Frustrated O(4) quantum rotors on the kagome lattice

Each site of the infinite kagome lattice (corner-sharing triangles) has a unit vector n with 4 components, whose squared angular momentum L² has levels l(l + 2). A site has 4 neighbours.
H = ½ Σ L_i² + (3/2) Σ_⟨ij⟩ n_i·n_j.
Bound the ground-state energy per site, e.

Bounds are rounded outwards (lower ones down, upper ones up). Gaps come from the printed bounds.

Write the coupling as −3n·γn, where the matrix γ has −1/4 on bonds. Since (Σ n)² ≥ 0 on each triangle, −1 ≤ γ ≤ 1/2, and dropping L² gives e ≥ −3/2. Next give each bond the share |γ_ij| of its ends' kinetic energy. Its ground state is rotation invariant, and there it is |γ_ij| times the pendulum L² − 6 cos θ, with cos θ = −n_i·n_j, which is tridiagonal on the zonal harmonics C_l, since cos θ C_l = ((l + 2)C_(l+1) + l C_(l−1))/(2l + 2). Its off-diagonal entries are negative, so putting any positive numbers in place of the C_l bounds it by the least ratio of a row's value to its C_l. Successive ratios C_l/C_(l−1) = 0.357, 0.209, 0.135, 0.107, 1, 1, … give at least −2.143. The shares add up to ½ per site, so e ≥ −1.072.

Completing a square gives L_i² ≥ div F_i − F_i² for any tangent field F_i. For a matrix B = b(γ), let F_i be the part of (Bn)_i tangent to the sphere, and s = n_i·(Bn)_i. Then L_i² ≥ 3(B_ii − s) + s² − (Bn)_i², and s² − 3s ≥ −9/4. What is left of H is a quadratic form in unit vectors, which its extreme eigenvalue bounds, so
e ≥ (3/2) tr b − 9/8 − ½ max(b² + 6γ),
with the trace taken per site and the maximum over −1 ≤ γ ≤ 1/2. Closed walks give tr γ² = 4/4² = 1/4, tr γ³ = −4/4³ = −1/16, tr γ⁴ = 28/4⁴, tr γ⁵ = −60/4⁵ and tr γ⁶ = 264/4⁶, while tr γ = 0.
b = 1.86 − 1.36γ has tr b = 1.86 and b² + 6γ = 3.4596 + 0.9408γ + 1.8496γ² ≤ 4.393, so e ≥ −0.532.
b = 1.97 − 1.62γ − 0.48γ² has tr b = 1.85 and b² + 6γ = 3.8809 − 0.3828γ + 0.7332γ² + 1.5552γ³ + 0.2304γ⁴ ≤ 4.082, so e ≥ −0.391.
b = 1.99 − 1.57γ − 0.69γ² − 0.29γ³ has tr b ≈ 1.83563 and b² + 6γ = 3.9601 − 0.2486γ − 0.2813γ² + 1.0124γ³ + 1.3867γ⁴ + 0.4002γ⁵ + 0.0841γ⁶ ≤ 3.994, so e ≥ −0.369.
The spherical model's b = √(3.933 − 6γ) has tr b ≥ 1.8241 by Gauss quadrature, so e ≥ −0.356.

From above, independent rotors with |ψ|² = exp(κ cos θ), about axes that sum to zero on each triangle, have ⟨cos θ⟩ = m(κ) = I₂(κ)/I₁(κ) and energy (3/8)κm − (3/2)m². No κ that was tried goes below 0. Let |ψ|² be the distribution of the directions of Gaussian vectors, each component with covariance R = (3 + 1.7 − 6γ)^(−1/2). Their correlation ρ ≤ −0.157 across bonds gives ⟨n_i·n_j⟩ = (9π/32)ρ ₂F₁(½, ½; 3; ρ²) ≤ −0.139. The kinetic energy is ⅛ of the Fisher information under rotations, which forgetting the lengths can't raise. So it is at most (3/2)(R_ii (R⁻¹)_ii − 1) ≤ 0.184, and e ≤ 0.184 − 3 × 0.139 ≤ −0.233.

The table collects the lower bounds, by the degree of b. Gaps to −0.233 are relative to the best trial state's |e|, 0.233.
method | e ≥ | gap | seconds
single bonds | −1.072 | 360% | –
degree 1 | −0.532 | 128% | 0.003
degree 2 | −0.391 | 68% | 0.003
degree 3 | −0.369 | 58% | 0.004
degree 5 | −0.357 | 53% | 0.007
degree 8 | −0.356 | 53% | 0.02
square root | −0.356 | 53% | 0.04
So −0.356 ≤ e ≤ −0.233. Second-order perturbation theory gives −(2 × 9/4)/12 ≈ −0.375, below the proved floor.

With N components, the coupling scaled as N(N − 1), and the better lower bound's gap relative to the size of the upper bound:
N | factor | e ≥ (bonds) | e ≥ (square root) | e ≤ | state | gap
2 | 1/6 | −0.190 | −0.077 | −0.031 | Gaussian | 148%
3 | 1/2 | −0.548 | −0.193 | −0.108 | Gaussian | 79%
5 | 5/3 | −1.766 | −0.567 | −0.405 | Gaussian | 40%
9 | 6 | −6.21 | −1.90 | −1.57 | Gaussian | 21%
16 | 20 | −20.46 | −6.07 | −5.47 | Gaussian | 11%
32 | 248/3 | −83.86 | −24.46 | −23.25 | Gaussian | 5.2%